Lehmann's bounds on three ¹Σ⁺ levels of LiHe₂⁵⁺ (line, R = 2 bohr)

Two electrons move in the continuum around fixed nuclei: Li, He(1) and He(2) lie on a line in that order, with spacing R, where R = 2. In atomic units Ĥ = h₁ + h₂ + 1/r₁₂, with h = −∇²/2 − 3/r_Li − 2/r_He(1) − 2/r_He(2). Energies omit the nuclear repulsion, 4/2 + 6/2 + 6/4 = 6.5. The point group is C∞v, of whose rotations about the z axis only multiples of 45° are used to sort the states. In the sector ¹Σ⁺ (totally symmetric), the levels are E₀ ≤ E₁ ≤ …, with each multiplet counted once. Enclose the lowest few together.

Energy bounds are rounded outwards (lower ones and ρ down, upper ones up), and certified gaps are rounded up. Heights above E₀ and their percentages come from the printed bounds.

The states of h below −1.25 are counted by the eigenvalues above 1 of its Birman–Schwinger kernel. Expanding that in 1950 Sturmians, with a bound on the rest, shows that eigenvalue number 25 is at most 0.975, so there are only 24: 10×σ + 5×π + 2×δ. Gaussian orbitals |i⟩ approximate those, and 3×σ + 2×π more allow for correlation. Bounds on their residuals prove h ≥ Σ eᵢ|i⟩⟨i| − 1.25(1 − P), where P projects on all 31. These are the main ones used below, with their radius about the centre of charge, their mean inverse distance from each kind of centre (which shows where they sit) and their e:

orbital | √⟨r²⟩ | ⟨1/r_Li⟩ | ⟨1/r_He(1)⟩ | ⟨1/r_He(2)⟩ | e
1σ | 1.77 | 2.97 | 0.52 | 0.25 | −6.016
2σ | 0.977 | 0.54 | 1.96 | 0.55 | −4.498
3σ | 2.26 | 0.30 | 0.63 | 1.92 | −3.730
4σ | 1.7 | 0.84 | 0.85 | 0.47 | −2.586
5σ | 2.6 | 0.69 | 0.47 | 0.30 | −2.262

Without repulsion a configuration has its bare energy, the sum of its e. A state with an electron outside P is only known to lie above −6.016 − 1.25 = −7.266, a ceiling on every bound from these orbitals. Bazley's projection restores part of the repulsion: by Cauchy–Schwarz, 1/r₁₂ is at least the operator that is (Q r₁₂ Q)⁻¹ on a set Q of configurations and 0 elsewhere, so that replacement lowers every level.

Alone in Q, a configuration is lifted by 1/⟨r₁₂⟩, which is less than its true ⟨1/r₁₂⟩, while the others stay at their bare energies. The lowest few are:

sector | configuration | bare | ⟨r₁₂⟩ | bare + 1/⟨r₁₂⟩ | ⟨1/r₁₂⟩
¹Σ⁺ | (1σ)² | −6.016 − 6.016 = −12.032 | 0.7437 | −10.69 | 1.85
¹Σ⁺ | 1σ 2σ | −6.016 − 4.498 = −10.514 | 2.143 | −10.05 | 0.553
¹Σ⁺ | 1σ 3σ | −6.016 − 3.730 = −9.746 | 3.760 | −9.48 | 0.301
¹Σ⁺ | (2σ)² | −4.498 − 4.498 = −8.996 | 1.153 | −8.13 | 1.22
¹Σ⁺ | 1σ 4σ | −6.016 − 2.586 = −8.602 | 1.825 | −8.05 | 0.835
¹Σ⁺ | 1σ 5σ | −6.016 − 2.262 = −8.278 | 2.089 | −7.80 | 0.676
¹Σ⁺ | 2σ 3σ | −4.498 − 3.730 = −8.228 | 1.919 | −7.71 | 0.690

That projection supplies a ρ ≤ Eₙ. Take the lowest n Ritz functions ψ of K correlated Gaussians, with upper bounds λ and residuals r = (Ĥ − λ)ψ. If their matrix of (Ĥ − x)(Ĥ − ρ) has k negative eigenvalues, then at least k levels lie between x and ρ, so Eₙ₋ₖ > x. That is Lehmann's bound. Even with half its kinetic energy, h is certified to stay above −12.9. So with T the electrons' kinetic energy and any s > 0, Ĥ + c ≥ (T + s)/2 for c = 25.8 + s/2. Dividing the product by Ĥ + c gives a weighted bound, in which (ρ + c)μ takes the place of ‖r‖² when x is near λ, for a certified μ ≥ 2⟨r|(T + s)⁻¹|r⟩. For comparison, "one by one" estimates the gap from applying that to single functions from the top down, each taking as its ρ the better of the result for the level above and Bazley's bound on it.

¹Σ⁺ has 13·14/2 (σ⊗σ) + 7·8/2 (π⊗π) + 2·3/2 (δ⊗δ) = 122 configurations. With Q made from the lowest orbitals:

orbitals | size of Q | E₀ ≥ | E₁ ≥ | E₂ ≥ | E₃ ≥
1 | 1 | −10.688 | −10.514 | −9.746 | −8.996
2 | 3 | −10.683 | −10.025 | −9.746 | −8.602
3 | 6 | −10.682 | −10.017 | −9.463 | −8.602
5 | 7 | −10.680 | −10.017 | −9.463 | −8.602
7 | 16 | −10.649 | −10.001 | −9.450 | −8.092
12 | 25 | −10.638 | −9.998 | −9.449 | −8.079
18 | 47 | −10.628 | −9.995 | −9.448 | −8.072
24 | 73 | −10.625 | −9.994 | −9.447 | −8.069
27 | 90 | −10.605 | −9.989 | −9.446 | −8.058
31 | 122 | −10.524 | −9.976 | −9.444 | −8.049

Take n = 3, ρ = −8.049, s = 10 and c = 30.8. In brackets is each Ritz value's gap to its weighted lower bound, with both rounded outwards:

K | λ₀ | λ₁ | λ₂ | seconds
12 | −10.309 (1.717) | −9.838 (1.748) | −9.339 (2.211) | 0.5
24 | −10.374 (0.237) | −9.917 (0.440) | −9.408 (0.741) | 1.2
48 | −10.383 (0.058) | −9.935 (0.077) | −9.429 (0.113) | 2.6
96 | −10.3859 (0.0048) | −9.9380 (0.0084) | −9.433 (0.013) | 7.9
192 | −10.38609 (0.00042) | −9.93832 (0.00068) | −9.4333 (0.0012) | 25
384 | −10.386112 (0.000048) | −9.938347 (0.000078) | −9.43341 (0.00015) | 96

At K = 384, the certified gaps compare with the estimates from the matrix's diagonal alone:

level | ‖r‖²/(ρ − λ) | unweighted gap | μ(ρ + c)/(ρ − λ) | weighted gap | one by one
E₀ | 0.378/2.337112 ≈ 0.16 | 0.17 | 4.84×10⁻⁶·22.751/2.337112 ≈ 4.7×10⁻⁵ | 0.000048 | 0.00023
E₁ | 0.417/1.889347 ≈ 0.22 | 0.23 | 6.39×10⁻⁶·22.751/1.889347 ≈ 7.7×10⁻⁵ | 0.000078 | 0.00027
E₂ | 0.418/1.38441 ≈ 0.30 | 0.31 | 8.48×10⁻⁶·22.751/1.38441 ≈ 0.00014 | 0.00015 | 0.00014

level | leading configurations (uncertified) | best enclosure | height above E₀
E₀ | (1σ)² 83%, 1σ 2σ 14% | [−10.386160, −10.386112] | —
E₁ | 1σ 2σ 81%, (1σ)² 12% | [−9.938425, −9.938347] | [0.447687, 0.447813] (±0.014%)
E₂ | 1σ 3σ 95% | [−9.43356, −9.43341] | [0.952552, 0.952750] (±0.010%)